A sum of squares for two coupled anharmonic coordinates

(a) A particle in two dimensions has H = −∇² + V with V = 9x⁴ + 9y⁴ + xy/2 (ħ²/2m = 1). E₀ is its lowest energy. Enclose E₀ between a sum of squares and a Gaussian.
(b) As in (a), with V = 9x⁴ + 9y⁴ + 4xy.
(c) As in (a), with V = 9x⁴ + 9y⁴ + 9xy.

Bounds are rounded outwards (lower ones down, upper ones up). Gaps and percentages come from the rounded numbers as printed.

(a) For any real vector field W, H = ΣAᵢ†Aᵢ + U with Aᵢ = ∂ᵢ + Wᵢ and U = V + div W − |W|². So E₀ ≥ min U.

W = (2x, 2y) has div W = 4 and |W|² = 4x² + 4y², so
  U = 9x⁴ + 9y⁴ − 4x² + xy/2 − 4y² + 4
    = 9(x² − y²/18 − 2/9)² + (323/36)(y² − 4/17)² + (xy + 1/4)² + 815/272
and E₀ ≥ 815/272 > 2.99.

Upper bound. Let ψ² be Gaussian with covariance C = [[α, κ], [κ, β]] and mean 0, so that its kinetic energy is tr C⁻¹/4. Here ⟨V⟩ = 27α² + 27β² + κ/2. With α = 1/6, β = 1/6 and κ = 0, E₀ ≤ (3/2 + 3/2) + (3/4 + 3/4) = 9/2 = 4.5.

So 2.99 ≤ E₀ ≤ 4.50, a gap of 34% of the zero-point energy (4.41). Numerically (uncertified) E₀ ≈ 4.411. On the same scale the lower bound misses it by 32%, and the upper by 2.0%.

(b) W = (2x, 2y) has div W = 4 and |W|² = 4x² + 4y², so
  U = 9x⁴ + 9y⁴ − 4x² + 4xy − 4y² + 4
    = 9(x² − y²/18 − 1/3)² + (323/36)(y² − 6/17)² + x²y² + 2(x + y)² + 32/17
and E₀ ≥ 32/17 > 1.88.

W = (2x + y/2, x/2 + 2y) has div W = 4 and |W|² = 17x²/4 + 4xy + 17y²/4, so
  U = 9x⁴ + 9y⁴ − 17x²/4 − 17y²/4 + 4
    = 9(x² − 17/72)² + 9(y² − 17/72)² + 863/288
and E₀ ≥ 863/288 > 2.99.

Upper bound. Here ⟨V⟩ = 27α² + 27β² + 4κ. With α = 1/6, β = 1/6 and κ = 0, E₀ ≤ (3/2 + 3/2) + (3/4 + 3/4) = 9/2 = 4.5.

So 2.99 ≤ E₀ ≤ 4.50, a gap of 33% of the zero-point energy (4.59). Numerically (uncertified) E₀ ≈ 4.368. On the same scale the lower bounds 1.88 and 2.99 miss it by 54% and 30%, and the upper by 2.9%.

(c) W = (x, y) has div W = 2 and |W|² = x² + y², so
  U = 9x⁴ + 9y⁴ − x² + 9xy − y² + 2
    = 9(x² − y²/9 − 5/18)² + (80/9)(y² − 5/16)² + 2(xy + 1/4)² + 4(x + y)² + 5/16
and E₀ ≥ 5/16 > 0.31.

W = (2x + y, x + 2y) has div W = 4 and |W|² = 5x² + 8xy + 5y², so
  U = 9x⁴ + 9y⁴ − 5x² + xy − 5y² + 4
    = 9(x² − 11/36)² + 9(y² − 11/36)² + (1/2)(x + y)² + 167/72
and E₀ ≥ 167/72 > 2.31.

Upper bound. Here ⟨V⟩ = 27α² + 27β² + 9κ. With α = 1/6, β = 1/6 and κ = −1/30, E₀ ≤ (25/16 + 25/16) + (3/4 + 3/4 − 3/10) = 173/40 < 4.33.

So 2.31 ≤ E₀ ≤ 4.33, a gap of 38% of the zero-point energy (5.31). Numerically (uncertified) E₀ ≈ 4.185. On the same scale the lower bounds 0.31 and 2.31 miss it by 73% and 35%, and the upper by 2.7%.